Five electrons on a sphere

Five electrons move on a continuous sphere of radius R = 0.1 bohr. In units of R and ħ²/mR², and with angular momenta l, H = Σ½lᵢ² + ΣV over ten pairs, with V = 0.1/r along the chord r. E is the lowest level of symmetry ⁴S°.

Bounds are rounded outwards (lower ones down, upper ones up); a tiny safety margin can shift even round values. Gaps come from the printed numbers.

Shells l = 0, 1, 2, 3, … have energies 0, 1, 3, 6, … This symmetry first occurs in the configuration s²p³, and has 1, 1, 1, 2, 3, 4, 1, … multiplets at kinetic energies 3, 6, 7, 9, 10, 11, 12, … So r ≤ 2 gives E ≥ 3 + 10 × 0.05 = 3.5.

In Legendre polynomials 1/r = ΣPₖ and r = 4/3 − (4/5)P₁ − (4/21)P₂ − … By exchange symmetry and angular momentum J, that state and the first of some other symmetries have these numbers of pairs.
pair | J | ⟨1/r⟩ = ⟨P₀⟩ + ⟨P₁⟩ + … | ⟨r⟩ | ⁴S° | ²P° | ²D° | ²Sᵉ
s², symmetric | 0 | 1 | 4/3 | 1 | 1 | 1 | 0
sp, antisymmetric | 1 | 1 − 1/3 = 2/3 | 8/5 | 9/2 | 9/2 | 9/2 | 3
sp, symmetric | 1 | 1 + 1/3 = 4/3 | 16/15 | 3/2 | 3/2 | 3/2 | 1
p², antisymmetric | 1 | 1 + 0 − 1/5 = 4/5 | 48/35 | 3 | 3/2 | 3/2 | 3
p², symmetric | 0 | 1 + 0 + 2/5 = 7/5 | 44/35 | 0 | 2/3 | 0 | 4/3
p², symmetric | 2 | 1 + 0 + 1/25 = 26/25 | 232/175 | 0 | 5/6 | 3/2 | 5/3
For ⁴S°, first order is 3 + 0.1 × (1.0000 + 3.0000 + 2.0000 + 2.4000), so E ≤ 3.841. Bazley's V ≥ Π(ΠV⁻¹Π)⁻¹Π, with Π projecting on this configuration, puts 1/⟨r⟩ for ⟨1/r⟩, giving 3 + 0.1 × (0.7500 + 2.8125 + 1.4063 + 2.1875) ≈ 3.716. The untouched levels start at 6, so E ≥ 3.715.

Projecting V + c on all products under a kinetic cut leaves the others above cut − 10c. For example 1/(V + 1.7) ≈ 0.557 − 0.0266P₁ − 0.0236P₂ − 0.0213P₃ − … Against Rayleigh–Ritz there, relative to the Coulomb shift 0.836:
cut | multiplets | c | lower | upper | gap | time
7 | 2 | 0.3 | 3.799 | 3.838 | 4.7% | 60 ms
10 | 5 | 0.6 | 3.812 | 3.838 | 3.1% | 0.13 s
13 | 13 | 0.9 | 3.819 | 3.837 | 2.2% | 0.24 s
16 | 28 | 1.2 | 3.822 | 3.837 | 1.8% | 0.53 s
21 | 69 | 1.7 | 3.825 | 3.836 | 1.3% | 3.0 s
At the last cut c = 0 would give 3.806. Altogether 3.825 ≤ E ≤ 3.836. In the trial state's main configurations, the projected (and trial) state has weight 0.999 (0.999) in s²p³, and its pairs average P₁ ≈ −0.106 (−0.106), P₂ ≈ −0.062 (−0.062) and P₃ ≈ −1×10⁻⁵ (−0.0002).

The same method encloses those other symmetries' lowest levels.
symmetry | first in | first order | lowest level | against E
²P° | s²p³ | 3 + 0.1 × (1.0000 + 3.0000 + 2.0000 + 1.2000 + 0.9333 + 0.8667) ≈ 3.900 | [3.870, 3.895] | 0.034 to 0.070 above
²D° | s²p³ | 3 + 0.1 × (1.0000 + 3.0000 + 2.0000 + 1.2000 + 1.5600) ≈ 3.876 | [3.852, 3.872] | 0.016 to 0.047 above
²Sᵉ | sp⁴ | 4 + 0.1 × (2.0000 + 1.3333 + 2.4000 + 1.8667 + 1.7333) ≈ 4.933 | [4.898, 4.927] | 1.062 to 1.102 above